Enclosing the natural occupation numbers of 1H-indazole

1H-Indazole, C₇H₆N₂, has the SMILES c1ccc2[nH]ncc2c1, whose order numbers its heavy atoms. It is held planar, with these (y, z) in Å: C1 (−0.71, 1.87), C2 (0.71, 1.86), C3 (1.43, 0.68), C4 (0.70, −0.52), N5 (1.08, −1.83), N6 (0.02, −2.69), C7 (−1.06, −1.92), C8 (−0.72, −0.53), C9 (−1.43, 0.68). Hydrogens lie on the outer bisectors, with C–H = 1.09 Å and N–H = 1.01 Å. Ĥ is the Coulomb Hamiltonian of 8 of its 10 valence π electrons (54 electrons in all are frozen) in 8 orbitals: π₂² π₃² π₄² π₅² of Hartree–Fock (RHF) in 6-31G, and the 4 virtual π combinations closest to the STO-3G space. Its rounded integrals define a finite-basis problem, not the continuum one. Energies are in mEh, with totals counted from E(RHF) = −377.288 Eh. The Fock levels are π₂ −484 (20% each on C1 and C2), π₃ −410 (27% on C7), π₄ −325 (24% on C8), π₅ −308 (23% on C3), π₆ 174, π₇ 241, π₈ 307 (31% on C7) and π₉ 460 (21% on C8). Percentages are uncertified weights of orbitals on atoms and, below, of vectors in excitations i → a of the RHF determinant (only the largest are listed).

ψ is the lowest of 1764 ¹A′ states (in Cs), and n₁ ≥ … ≥ n₈ are the eigenvalues of its spin-summed one-electron density matrix. Given sharp floors L under its energy and β under the next level, bound them from the energies E and occupations of trial states φ: configuration interaction truncated by excitation rank. Bounds are rounded outwards. Widths are taken from the printed bounds; other table entries, intermediate steps and diagnostics use unrounded values.

As an exception, sums of occupations come from their rounded bounds. The margin (±) from Weyl's inequality is rounded up.

The second ¹A′ level (24% π₄ → π₆), rounded down, is β = 147. A verified Cholesky factorization of Ĥ − β plus a rank-one term proves that only ψ lies below it (this step needs the whole matrix, and is not timed below). A converged Temple bound gives L ≈ −84.8762. By Eckart, the angle between φ and ψ has sin²θ ≤ (E − L)/(β − L). Half of any orbital's occupation is a probability, sin²α, and no measurement separates two states by more than their angle, so α moves by at most θ. By min–max this holds for each n_k.

CISD lies 6.6036 above L, so θ ≤ arcsin √(6.6036/231.876) ≈ 0.1696. Its n₅ = 0.0720 has α = 0.1909, so ψ's lies between 2 sin²(0.1909 − θ) and 2 sin²(0.1909 + θ), in [0.0009, 0.2488]. Its n₄ = 1.9311 has α = 1.3841, so ψ's lies between 2 sin²(1.3841 − θ) and 2 sin²(1.3841 + θ), in [1.756, 2]. Weyl's inequality with the trace distance gives only n₅ = 0.0720 ± 0.338, which does not even prove it positive. The last column divides by the uncertified true n₅ = 0.0911.
φ | dimension | ms to find φ | E − L | θ ≤ | true θ (uncertified) | n₄ of φ | of ψ | n₅ of φ | of ψ | width/n₅
RHF | 1 | <0.1 | 84.9 | 0.650 | 0.34 | 2 | [1.267, 2] | 0 | [0, 0.733] | 8.0
CISD | 153 | 1 | 6.60 | 0.170 | 0.077 | 1.9311 | [1.756, 2] | 0.0720 | [0.0009, 0.2488] | 2.7
CISDT | 569 | 16 | 5.39 | 0.154 | 0.067 | 1.9275 | [1.771, 1.998] | 0.0756 | [0.003, 0.234] | 2.5
CISDTQ | 1195 | 160 | 0.175 | 0.0275 | 0.0093 | 1.9132 | [1.889, 1.935] | 0.0903 | [0.068, 0.115] | 0.52
CISDTQ5 | 1611 | 370 | 0.114 | 0.0222 | 0.0073 | 1.9129 | [1.893, 1.931] | 0.0906 | [0.073, 0.110] | 0.41
CISDTQ56 | 1747 | 480 | 0.000843 | 0.00191 | 0.00051 | 1.9124 | [1.9108, 1.9140] | 0.0911 | [0.0894, 0.0927] | 0.036

With CISDTQ56's θ ≤ 0.00191:
occupation | φ's natural orbital | in φ | α | in ψ
n₁ | 68% π₂ | 1.9742 | 1.4569 | [1.9733, 1.9751]
n₂ | 71% π₃ | 1.9499 | 1.4118 | [1.9486, 1.9511]
n₃ | 68% π₄ | 1.9307 | 1.3836 | [1.9293, 1.9322]
n₄ | 69% π₅ | 1.9124 | 1.3600 | [1.9108, 1.9140]
n₅ | 98% π₆ | 0.0911 | 0.2150 | [0.0894, 0.0927]
n₆ | 95% π₇ | 0.0678 | 0.1852 | [0.0664, 0.0693]
n₇ | 97% π₈ | 0.0500 | 0.1589 | [0.0488, 0.0513]
n₈ | 95% π₉ | 0.0238 | 0.1094 | [0.0230, 0.0247]

The weak occupations, from n₅ on, add up to [0.227, 0.238], while 8 less the others gives [0.227, 0.238]. Between 0.02 and 1.98, a common rule for choosing active orbitals, lie n₁ to n₈, and provably no others. Lowering L by 0.1 would widen n₅ to [0.074, 0.110], by 1 to [0.044, 0.154] and by 10 to [0.0002, 0.3323].